From DQ towards DQG, one inequality at a time: CH₃AsH with C–H1 at 1.9 Å, (5e, 5o)

The model geometry is Cs, with these bond lengths in Å: C–As 1.97; C–H1 1.09; C–H2, C–H3 1.10; As–H4 1.53. Angles: H1–C–As 109°, H2–C–As 111°, H4–As–C 94°. Dihedrals: H2–C–As–H4 −60°, H1–C–As–H4 180°. From there C–H1 is set to 1.9 Å, the pieces moving rigidly. H is the Coulomb Hamiltonian of 5 electrons in the 5 natural orbitals of a ²A″ CASSCF/cc-pVDZ solution, with 19 inner orbitals (14 a′, 5 a″) kept full. This finite model is defined by its integrals in double precision, and its lower bounds say nothing about the continuum.

Orbitals (Cs labels; main atomic weights):
1 (a′): σ(C–As); As 4p 43%, C 2p 42%
2 (a′): σ(C–H1); H1 1s 51%, C 2p 42%
3 (a″): As 4p
4 (a′): σ*(C–H1); H1 1s 48%, C 2p 43%
5 (a′): σ*(C–As); As 4p 47%, C 2p 30%

The determinant Φ with occupations |22100⟩ and unpaired spins up lies at −2274.2091 hartree. E is H's lowest doublet eigenvalue, in millihartree (mEh) from there, and −E will be called the correlation energy. Starting from the DQ lower bound, how much does each short violated inequality of type G buy?

Energy bounds are rounded outwards (lower ones down, upper ones up). The gaps and percentages that follow come from the printed numbers.

⟨H⟩ is linear in the one- and two-electron density matrices (the moments), so its minimum under conditions that every state obeys is a lower bound, here certified in interval arithmetic. The minimizing moments are called the optimum. With annihilators a, occupations n = a†a and their total N, ⟨B†B⟩ ≥ 0 for any linear combination B of monomials aa (D), a†a† (Q) or a†a (G). With S_z = S = 1/2, the sum rules are ⟨X(N↑ − 3)⟩ = ⟨X(N↓ − 2)⟩ = ⟨XS₊⟩ = 0 for X = 1 or a†a.

Full CI (35 ²A″ functions) gives a state Ψ with the leading weights |22100⟩ 0.907, |20120⟩ 0.075, |02102⟩ 0.011, |11111⟩ 0.0038, |00122⟩ 0.0011, |12101⟩ 0.00096 and occupations 1.970, 1.843, 1.000, 0.158, 0.030. Ψ proves E ≤ −70.75 and is numerically exact, so a lower bound's gap to that is its own slack. DQ gives E ≥ −162.8, a gap of 130% of the correlation energy, and DQG gives E ≥ −72.86 (3.0%, in 0.2 s). Each step below finds a few monomials that expose a violation in the last optimum, imposes the condition on all their combinations (a small block of its matrix), and minimizes again. Progress is given as a share of the way from DQ to DQG. Moments are uncertified, and those of the DQ optimum include the occupations 1.803, 1.606, 1.000, 0.394, 0.197.

Step 1. The optimum violates G on orbitals 1 [σ(C–As)] and 2 [σ(C–H1)]. For B = a†₁↑a₂↓, B†B = (1−n₁↑)n₂↓ = n₂↓ − n₁↑n₂↓ has the mean 0.012 in Ψ, but −0.046 in that optimum. Then E ≥ −161.0, up by 1.8, and 2.0% of the way.

Step 2. The optimum violates G on orbitals 1 [σ(C–As)], 2 [σ(C–H1)], 4 [σ*(C–H1)] and 5 [σ*(C–As)]. Take B₁ = a†₅↑a₁↑, B₂ = a†₄↑a₂↑ and B₃ = a†₁↓a₅↓.
rounded mean of | Ψ | after step 1
B₁†B₁ = n₁↑(1−n₅↑) = n₁↑ − n₁↑n₅↑ | 0.984 | 0.876
B₂†B₂ = n₂↑(1−n₄↑) = n₂↑ − n₂↑n₄↑ | 0.921 | 0.721
B₃†B₃ = (1−n₁↓)n₅↓ = n₅↓ − n₁↓n₅↓ | 0.014 | 0.074
B₁†B₂ = a†₁↑a₅↑a†₄↑a₂↑ = −a†₁↑a†₄↑a₅↑a₂↑ | 0.013 | −0.015
B₁†B₃ = a†₁↑a₅↑a†₁↓a₅↓ = a†₁↑a†₁↓a₅↓a₅↑ | −0.108 | −0.262
B₂†B₃ = a†₂↑a₄↑a†₁↓a₅↓ = −a†₁↓a†₂↑a₅↓a₄↑ | −0.035 | −0.253
For B = B₁ + B₂ + 3B₃, the last column gives ⟨B†B⟩ = 0.876 + 0.721 + 9×0.074 − 2×0.015 − 6×0.262 − 6×0.253 = −0.857, against 1.199 in Ψ. Then E ≥ −158.2, up by 2.8, and 5.1% of the way.

Step 3. The optimum violates G on orbitals 1 [σ(C–As)], 4 [σ*(C–H1)] and 5 [σ*(C–As)]. Take B₁ = a†₅↑a₄↓ and B₂ = a†₁↑a₄↓.
rounded mean of | Ψ | after step 2
B₁†B₁ = n₄↓(1−n₅↑) = n₄↓ − n₄↓n₅↑ | 0.076 | 0.014
B₂†B₂ = (1−n₁↑)n₄↓ = n₄↓ − n₁↑n₄↓ | 0.003 | 0.011
B₁†B₂ = −n₄↓a†₁↑a₅↑ | 0.003 | 0.079
In the last column the cross term's size exceeds the Cauchy–Schwarz limit √(0.014×0.011) = 0.012. For B = B₁ − B₂, ⟨B†B⟩ = 0.014 + 0.011 − 2×0.079 = −0.133, against 0.073 in Ψ. Then E ≥ −156.7, up by 1.5, and 6.8% of the way.

Step 4. The optimum violates G on orbitals 2 [σ(C–H1)], 4 [σ*(C–H1)] and 5 [σ*(C–As)]. Take B₁ = a†₂↑a₅↓ and B₂ = a†₄↑a₅↓.
rounded mean of | Ψ | after step 3
B₁†B₁ = (1−n₂↑)n₅↓ = n₅↓ − n₂↑n₅↓ | 0.003 | 0.030
B₂†B₂ = (1−n₄↑)n₅↓ = n₅↓ − n₄↑n₅↓ | 0.012 | −0.009
B₁†B₂ = −n₅↓a†₄↑a₂↑ | 0.001 | 0.043
The last column's −0.009 for B₂ is already impossible, and the cross term makes it worse. For B = B₁ − B₂, ⟨B†B⟩ = 0.030 − 0.009 − 2×0.043 = −0.065, against 0.013 in Ψ. Then E ≥ −155.6, up by 1.1, and 8.0% of the way.

Step 5. The optimum violates G on orbitals 1 [σ(C–As)], 3 [As 4p] and 5 [σ*(C–As)]. Take B₁ = a†₃↑a₁↓ and B₂ = a†₃↑a₅↓.
rounded mean of | Ψ | after step 4
B₁†B₁ = n₁↓(1−n₃↑) = n₁↓ − n₁↓n₃↑ | 0.000 | 0.171
B₂†B₂ = (1−n₃↑)n₅↓ = n₅↓ − n₃↑n₅↓ | 0.000 | 0.038
B₁†B₂ = (1 − n₃↑)a†₁↓a₅↓ | 0.000 | −0.128
In the last column the cross term's size exceeds the Cauchy–Schwarz limit √(0.171×0.038) = 0.081. For B = B₁ + 2B₂, ⟨B†B⟩ = 0.171 + 4×0.038 − 4×0.128 = −0.189, against 0.000 in Ψ. Then E ≥ −154.7, up by 0.9, and 9.0% of the way.

Step 6. The optimum violates G on orbitals 1 [σ(C–As)], 2 [σ(C–H1)], 4 [σ*(C–H1)] and 5 [σ*(C–As)]. Take B₁ = a†₄↓a₂↓, B₂ = a†₂↑a₄↑ and B₃ = a†₁↓a₅↓.
rounded mean of | Ψ | after step 5
B₁†B₁ = n₂↓(1−n₄↓) = n₂↓ − n₂↓n₄↓ | 0.921 | 0.655
B₂†B₂ = (1−n₂↑)n₄↑ = n₄↑ − n₂↑n₄↑ | 0.078 | 0.116
B₃†B₃ = (1−n₁↓)n₅↓ = n₅↓ − n₁↓n₅↓ | 0.014 | 0.088
B₁†B₂ = a†₂↓a₄↓a†₂↑a₄↑ = a†₂↑a†₂↓a₄↓a₄↑ | −0.265 | −0.206
B₁†B₃ = a†₂↓a₄↓a†₁↓a₅↓ = −a†₁↓a†₂↓a₅↓a₄↓ | −0.017 | −0.170
B₂†B₃ = a†₄↑a₂↑a†₁↓a₅↓ = −a†₁↓a†₄↑a₅↓a₂↑ | 0.007 | −0.070
For B = B₁ + 2B₂ + 2B₃, the last column gives ⟨B†B⟩ = 0.655 + 4×0.116 + 4×0.088 − 4×0.206 − 4×0.170 − 8×0.070 = −0.593, against 0.217 in Ψ. Then E ≥ −152.2, up by 2.5, and 12% of the way.

Step 7. The optimum violates G on orbitals 2 [σ(C–H1)], 3 [As 4p] and 4 [σ*(C–H1)]. Take B₁ = a†₂↑a₃↓ and B₂ = a†₄↑a₃↓.
rounded mean of | Ψ | after step 6
B₁†B₁ = (1−n₂↑)n₃↓ = n₃↓ − n₂↑n₃↓ | 0.000 | 0.013
B₂†B₂ = n₃↓(1−n₄↑) = n₃↓ − n₃↓n₄↑ | 0.001 | 0.004
B₁†B₂ = −n₃↓a†₄↑a₂↑ | 0.000 | −0.051
In the last column the cross term's size exceeds the Cauchy–Schwarz limit √(0.013×0.004) = 0.007. For B = B₁ + B₂, ⟨B†B⟩ = 0.013 + 0.004 − 2×0.051 = −0.085, against 0.001 in Ψ. Then E ≥ −151.3, up by 0.9, and 13% of the way.

Step 8. The optimum violates G on orbitals 1 [σ(C–As)], 3 [As 4p], 4 [σ*(C–H1)] and 5 [σ*(C–As)]. Take B₁ = n₄↑, B₂ = n₃↓ and B₃ = a†₁↑a₅↑.
rounded mean of | Ψ | after step 7
B₁†B₁ = n₄↑ | 0.079 | 0.372
B₂†B₂ = n₃↓ | 0.001 | 0.288
B₃†B₃ = (1−n₁↑)n₅↑ = n₅↑ − n₁↑n₅↑ | 0.014 | 0.088
B₁†B₂ = n₃↓n₄↑ | 0.000 | 0.278
B₁†B₃ = n₄↑a†₁↑a₅↑ | −0.003 | −0.075
B₂†B₃ = n₃↓a†₁↑a₅↑ | 0.000 | 0.121
For B = B₁ − B₂ + B₃, the last column gives ⟨B†B⟩ = 0.372 + 0.288 + 0.088 − 2×0.278 − 2×0.075 − 2×0.121 = −0.200, against 0.088 in Ψ. Then E ≥ −144.9, up by 6.4, and 20% of the way.

Step 9. The optimum violates G on orbitals 1 [σ(C–As)], 2 [σ(C–H1)], 4 [σ*(C–H1)] and 5 [σ*(C–As)]. Take B₁ = a†₅↑a₂↓ and B₂ = a†₁↑a₄↓.
rounded mean of | Ψ | after step 8
B₁†B₁ = n₂↓(1−n₅↑) = n₂↓ − n₂↓n₅↑ | 0.909 | 0.661
B₂†B₂ = (1−n₁↑)n₄↓ = n₄↓ − n₁↑n₄↓ | 0.003 | 0.037
B₁†B₂ = a†₂↓a₅↑a†₁↑a₄↓ = a†₁↑a†₂↓a₅↑a₄↓ | 0.035 | 0.214
In the last column the cross term's size exceeds the Cauchy–Schwarz limit √(0.661×0.037) = 0.156. For B = B₁ − 3B₂, ⟨B†B⟩ = 0.661 + 9×0.037 − 6×0.214 = −0.290, against 0.726 in Ψ. Then E ≥ −144.2, up by 0.7, and 21% of the way.

Step 10. The optimum violates G on orbitals 2 [σ(C–H1)], 3 [As 4p] and 4 [σ*(C–H1)]. Take B₁ = a†₃↑a₂↓ and B₂ = a†₃↑a₄↓.
rounded mean of | Ψ | after step 9
B₁†B₁ = n₂↓(1−n₃↑) = n₂↓ − n₂↓n₃↑ | 0.001 | 0.007
B₂†B₂ = (1−n₃↑)n₄↓ = n₄↓ − n₃↑n₄↓ | 0.000 | −0.002
B₁†B₂ = (1 − n₃↑)a†₂↓a₄↓ | 0.000 | −0.033
The last column's −0.002 for B₂ is already impossible, and the cross term makes it worse. For B = B₁ + B₂, ⟨B†B⟩ = 0.007 − 0.002 − 2×0.033 = −0.061, against 0.001 in Ψ. Then E ≥ −143.6, up by 0.6, and 21% of the way.

Some later steps, taken in the same way:
step | type | the block's lowest eigenvalue | E ≥ | of the way | gap over −E
15 | G | −0.030 | −135.2 | 31% | 91%
20 | G | −0.0092 | −133.9 | 32% | 89%
30 | G | −0.012 | −131.6 | 35% | 86%
40 | G | −0.0066 | −130.1 | 36% | 84%

At step 10, withdrawing the block of step 1, 2, 3, 4, 5, 6, 7, 8, 9 or 10 would cost 0.5, 7.9, under 0.1, 4.5, 3.2, 6.4, 1.7, 7.3, 1.1 or 0.6 mEh. After step 40, the whole matrix still has an eigenvalue of −0.33 in G.